Four particles on a line with contact forces, of masses 1, 1, 1 and ∞

In the 1D continuum (ħ = 1), four particles with masses 1, 1, 1 and ∞ have
H = p₁²/2 + p₂²/2 + p₃²/2 + δ(x₁₃) − 6δ(x₁₄) − 4δ(x₂₃) − 6δ(x₂₄) − 2δ(x₃₄).
E is the bottom of the spectrum, with particle 4 fixed, with no exchange symmetry imposed. Here xᵢⱼ = xᵢ − xⱼ.

Final and intermediate bounds are rounded outwards (lower ones down, upper ones up). Percentage gaps come from the printed bounds.

1. Pairs. If the momentum k is conjugate to a separation x, the lowest level of ak² − gδ(x) is −g²/(4a). A sum of such terms is at least the sum of their minima, and repulsions can be dropped. If each particle splits its kinetic energy equally among its attractive pairs, they get a = 1/2, 1/2, 1/4, 1/4, and E ≥ −(36/(1/2) + 16/(1/2) + 36/(1/4) + 4/(1/4))/4 = −66.

2. Local energy. The kinks of ψ = exp(−(1/2)(−|x₁₃| + 12|x₁₄| + 4|x₂₃| + 12|x₂₄| + 4|x₃₄|)) cancel every δ. With the particles in a given order, ψ decays along each gap at a rate that sums the coefficients across it. Let Q = Σ (change of rate at a particle)²/(its mass). With rates in units of 1/2, Hψ/ψ = −(1/8)Q. Up to symmetry the orders are
1234: rates 11, 27, 28; Q = 11² + 16² + 1² = 378
1243: rates 11, 27, 7; Q = 11² + 16² + 7² = 426
1324: rates 11, 20, 28; Q = 11² + 9² + 8² = 266
1342: rates 11, 20, 16; Q = 11² + 9² + 16² = 458
1423: rates 11, 15, 7; Q = 11² + 8² + 7² = 234
1432: rates 11, 15, 16; Q = 11² + 1² + 16² = 378
2134: rates 16, 27, 28; Q = 16² + 11² + 1² = 378
2143: rates 16, 27, 7; Q = 16² + 11² + 7² = 426
2314: rates 16, 15, 28; Q = 16² + 1² + 13² = 426
2413: rates 16, 20, 7; Q = 16² + 13² + 7² = 474
3124: rates 7, 20, 28; Q = 7² + 13² + 8² = 282
3214: rates 7, 15, 28; Q = 7² + 8² + 13² = 282
By Barta's inequality the worst order, 2413, gives E ≥ −(1/8)·474 = −59.25.

3. The same ψ as a trial state. An order's weight is its relative multiplicity (1 unless marked) over the product of its rates:
Σ weights = 1/8316 + 1/2079 + 1/6160 + 1/3520 + 1/1155 + 1/2640 + 1/12096 + 1/3024 + 1/6720 + 1/2240 + 1/3920 + 1/2940 = 3/770 ≤ 0.0038962,
Σ weights·Q = 378/8316 + 426/2079 + 266/6160 + 458/3520 + 234/1155 + 378/2640 + 378/12096 + 426/3024 + 426/6720 + 474/2240 + 282/3920 + 282/2940 = 533/385 ≥ 1.3844,
so E ≤ −(1/8)·1.3844/0.0038962 ≤ −44.41.

Result: −59.25 ≤ E ≤ −44.41. Relative to the trial state's total binding, 44.41, the gaps are 48.6% (equal shares) and 33.4% (local energy). Orders equivalent to 2413 hold 11.5% of ψ², and those equivalent to 1423, with the largest weight, hold 22.2%.

The same argument bounds each pair of fragments. Their largest Q (0 for one without attraction) add up to one of these values, each shown for one split:
234 and 1: 16² + 8² = 320
134 and 2: 3² + 13² = 178
124 and 3: 12² + 12² = 288
123 and 4: 1² + 5² + 4² = 42
34 and 12: 4² = 16
24 and 13: 12² = 144
23 and 14: 4² + 4² + 12² = 176
So the break-up threshold is at least −(1/8)·320 = −40, and the cluster is bound by at least 4.41.

Second case. Four particles with masses 1, 1, 1 and ∞ have
H = p₁²/2 + p₂²/2 + p₃²/2 − δ(x₁₂) − 4δ(x₁₃) + δ(x₂₃) − 3δ(x₂₄) − 6δ(x₃₄).

1. Pairs. If each particle splits its kinetic energy equally among its attractive pairs, they get a = 1/2, 1/2, 1/4, 1/4, and E ≥ −(1/(1/2) + 16/(1/2) + 9/(1/4) + 36/(1/4))/4 = −53.5.

2. Local energy. The kinks of ψ = exp(−(1/2)(|x₁₂| + 4|x₁₃| − |x₂₃| + 6|x₂₄| + 12|x₃₄|)) cancel every δ. With rates in units of 1/2, Hψ/ψ = −(1/8)Q. Up to symmetry the orders are
1234: rates 5, 9, 18; Q = 5² + 4² + 9² = 122
1243: rates 5, 9, 15; Q = 5² + 4² + 15² = 266
1324: rates 5, 12, 18; Q = 5² + 7² + 6² = 110
1342: rates 5, 12, 6; Q = 5² + 7² + 6² = 110
1423: rates 5, 23, 15; Q = 5² + 8² + 15² = 314
1432: rates 5, 23, 6; Q = 5² + 17² + 6² = 350
2134: rates 6, 9, 18; Q = 6² + 3² + 9² = 126
2143: rates 6, 9, 15; Q = 6² + 3² + 15² = 270
2314: rates 6, 23, 18; Q = 6² + 17² + 5² = 350
2413: rates 6, 12, 15; Q = 6² + 3² + 15² = 270
3124: rates 15, 12, 18; Q = 15² + 3² + 6² = 270
3214: rates 15, 23, 18; Q = 15² + 8² + 5² = 314
By Barta's inequality a worst order, 1432, gives E ≥ −(1/8)·350 = −43.75.

3. The same ψ as a trial state.
Σ weights = 1/810 + 1/675 + 1/1080 + 1/360 + 1/1725 + 1/690 + 1/972 + 1/810 + 1/2484 + 1/1080 + 1/3240 + 1/6210 = 76/6075 ≤ 0.012511,
Σ weights·Q = 122/810 + 266/675 + 110/1080 + 110/360 + 314/1725 + 350/690 + 126/972 + 270/810 + 350/2484 + 270/1080 + 270/3240 + 314/6210 = 5324/2025 ≥ 2.6291,
so E ≤ −(1/8)·2.6291/0.012511 ≤ −26.26.

Result: −43.75 ≤ E ≤ −26.26. Relative to the trial state's total binding, 26.26, the gaps are 104% (equal shares) and 66.6% (local energy). Orders equivalent to 1432 hold 11.6% of ψ², and those equivalent to 1342, with the largest weight, hold 22.2%.

The same argument bounds each pair of fragments. Their largest Q (0 for one without attraction) add up to one of these values, each shown for one split:
234 and 1: 5² + 13² = 194
134 and 2: 4² + 16² = 272
124 and 3: 1² + 7² = 50
34 and 12: 12² + 1² + 1² = 146
24 and 13: 6² + 4² + 4² = 68
23 and 14: 0
So the break-up threshold is at least −(1/8)·272 = −34, which is too low for −26.26 to prove binding.

Third case. Four particles with masses 1, 1, 1 and ∞ have
H = p₁²/2 + p₂²/2 + p₃²/2 − 2δ(x₁₂) − 3δ(x₁₃) − 2δ(x₁₄) − 6δ(x₃₄).

1. Pairs. If each particle splits its kinetic energy equally among its attractive pairs, they get a = 2/3, 5/12, 1/6, 1/4, and E ≥ −(4/(2/3) + 9/(5/12) + 4/(1/6) + 36/(1/4))/4 = −48.9.

2. Local energy. The kinks of ψ = exp(−(1/2)(2|x₁₂| + 3|x₁₃| + 4|x₁₄| + 12|x₃₄|)) cancel every δ. With rates in units of 1/2, Hψ/ψ = −(1/8)Q. Up to symmetry the orders are
1234: rates 9, 7, 16; Q = 9² + 2² + 9² = 166
1243: rates 9, 7, 15; Q = 9² + 2² + 15² = 310
1324: rates 9, 18, 16; Q = 9² + 9² + 2² = 166
1342: rates 9, 18, 2; Q = 9² + 9² + 2² = 166
1423: rates 9, 17, 15; Q = 9² + 2² + 15² = 310
1432: rates 9, 17, 2; Q = 9² + 15² + 2² = 310
2134: rates 2, 7, 16; Q = 2² + 5² + 9² = 110
2143: rates 2, 7, 15; Q = 2² + 5² + 15² = 254
2314: rates 2, 17, 16; Q = 2² + 15² + 1² = 230
2413: rates 2, 18, 15; Q = 2² + 3² + 15² = 238
3124: rates 15, 18, 16; Q = 15² + 3² + 2² = 238
3214: rates 15, 17, 16; Q = 15² + 2² + 1² = 230
By Barta's inequality a worst order, 1243, gives E ≥ −(1/8)·310 = −38.75.

3. The same ψ as a trial state.
Σ weights = 1/1008 + 1/945 + 1/2592 + 1/324 + 1/2295 + 1/306 + 1/224 + 1/210 + 1/544 + 1/540 + 1/4320 + 1/4080 = 19/840 ≤ 0.022620,
Σ weights·Q = 166/1008 + 310/945 + 166/2592 + 166/324 + 310/2295 + 310/306 + 110/224 + 254/210 + 230/544 + 238/540 + 238/4320 + 230/4080 = 137/28 ≥ 4.8928,
so E ≤ −(1/8)·4.8928/0.022620 ≤ −27.03.

Result: −38.75 ≤ E ≤ −27.03. Relative to the trial state's total binding, 27.03, the gaps are 80.9% (equal shares) and 43.4% (local energy). Orders equivalent to 1243 hold 4.7% of ψ², and those equivalent to 2143, with the largest weight, hold 21.1%.

The same argument bounds each pair of fragments. Their largest Q add up to one of these values, each shown for one split:
234 and 1: 12² = 144
134 and 2: 7² + 15² = 274
124 and 3: 6² + 2² = 40
123 and 4: 5² + 2² + 3² = 38
34 and 12: 12² + 2² + 2² = 152
24 and 13: 3² + 3² = 18
23 and 14: 4² = 16
So the break-up threshold is at least −(1/8)·274 = −34.25, which is too low for −27.03 to prove binding.